Sums of squares for a spin-½ chain with XIZ, ZIX, XZ and ZX terms

Each site n ∈ ℤ has a spin ½, with Pauli matrices Xₙ, Yₙ, Zₙ, and

H = Σₙ [XₙZₙ₊₂ + ZₙXₙ₊₂ − XₙZₙ₊₁ − ZₙXₙ₊₁].

Bound the ground-state energy per site, e, by writing H as a constant plus squares.

Bounds are rounded outwards (lower ones down, upper ones up). Gaps come from the printed numbers.

Term by term, e ≥ −4. Anticommuting terms do better, with a term shared among its translates where that helps: (Z₁X₃ − 0.5X₁Z₂ − 0.5X₂Z₃)² = 1.5 and (X₁Z₃ − 0.5Z₁X₂ − 0.5Z₂X₃)² = 1.5, so e ≥ −√1.5 − √1.5 ≥ −2.450.

A square A†A has a nonnegative mean, and a Pauli string's lies in [−1, 1]. Write ≃ for equality once summed over translates.
A = X₁ − Z₁ + X₂ − Z₂ has A†A = 4 + 2X₁X₂ − 2X₁Z₂ − 2Z₁X₂ + 2Z₁Z₂.
B = 12 − 3X₂Z₃ − 3Z₂X₃ − 2X₃Z₄ − 2Z₃X₄ + 4X₁Z₃ + 4Z₁X₃ + 2X₃Z₅ + 2Z₃X₅ has B†B ≃ 210 − 32X₁X₂ − 120X₁Z₂ + 26Y₁Y₂ − 120Z₁X₂ − 32Z₁Z₂ + 12X₁X₃ + 144X₁Z₃ + 40Y₁Y₃ + 144Z₁X₃ + 12Z₁Z₃ − 28X₁X₄ − 28Z₁Z₄ + 16X₁X₅ + 16Z₁Z₅.
C = 6Y₁ + 11Y₂ − 5Y₃ + 12iX₂Z₃ − 12iZ₂X₃ + 3iX₃Z₄ − 3iZ₃X₄ − 8iX₁Z₃ + 8iZ₁X₃ − 11iX₃Z₅ + 11iZ₃X₅ has C†C ≃ 858 + 96X₁X₂ − 284Y₁Y₂ + 96Z₁Z₂ − 138X₁X₃ − 430Y₁Y₃ − 138Z₁Z₃ + 312X₁X₄ + 312Z₁Z₄ − 176X₁X₅ − 176Z₁Z₅.
The summand of H is then ≃ 0.081 A†A + 0.00694 B†B + 0.00062 C†C − 2.31336 + 0.00056 X₁X₂ − 0.0052 X₁Z₂ − 0.00436 Y₁Y₂ − 0.0052 Z₁X₂ + 0.00056 Z₁Z₂ + 0.00228 X₁X₃ + 0.00064 X₁Z₃ − 0.011 Y₁Y₃ + 0.00064 Z₁X₃ + 0.00228 Z₁Z₃ + 0.00088 X₁X₄ + 0.00088 Z₁Z₄ − 0.00192 X₁X₅ − 0.00192 Z₁Z₅, so e ≥ −2.35168, after subtracting the sizes of the leftover strings.

Matrix-product states of bond dimension χ give e ≤ −2.102 (χ = 2) and −2.139 (χ = 4 to 32). From its unrounded means, the best has ⟨A†A⟩ = 0.26, ⟨B†B⟩ = 14.76 and ⟨C†C⟩ = 98. With their weights these contribute 0.021 + 0.102 + 0.061 = 0.184 to its excess of about 0.213 over −2.35168, and the leftover strings the rest. The best product state found has −2.000, which puts the correlation energy at about 0.139. Gaps to −2.139 below are fractions of that.

A semidefinite program finds the best squares built from all strings, of limited length, in a window of sites, with leftover terms of H bounded by their size:

most factors | most sites spanned | window | strings | e ≥ | gap | time
1 | 1 | 4 | 13 | −3.12501 | 709% | 0.01 s
1 | 1 | 12 | 37 | −3.12501 | 709% | 0.02 s
2 | 2 | 4 | 40 | −2.450 | 224% | 0.01 s
2 | 2 | 10 | 112 | −2.335 | 141% | 0.09 s
2 | 3 | 6 | 100 | −2.199 | 43% | 0.08 s
3 | 3 | 4 | 112 | −2.450 | 224% | 0.05 s
3 | 3 | 6 | 208 | −2.168 | 21% | 0.5 s
2 | 3 | 10 | 184 | −2.186 | 34% | 0.6 s
3 | 3 | 8 | 304 | −2.156 | 12% | 3 s
3 | 4 | 6 | 397 | −2.158 | 14% | 3 s

So −2.156 ≤ e ≤ −2.139. The lower bound comes from the row (3, 3, 8), by a separate certificate that is not printed.

uncertified mean | best row's optimum | trial state
XₙZₙ₊₂ | −0.563 | −0.547
ZₙXₙ₊₂ | −0.563 | −0.547
XₙZₙ₊₁ | 0.515 | 0.523
ZₙXₙ₊₁ | 0.515 | 0.523
XₙXₙ₊₁ | −0.400 | −0.413
YₙYₙ₊₁ | 0.152 | 0.139
ZₙZₙ₊₁ | −0.400 | −0.413
XₙXₙ₊₂ | 0.366 | 0.395
YₙYₙ₊₂ | 0.191 | 0.155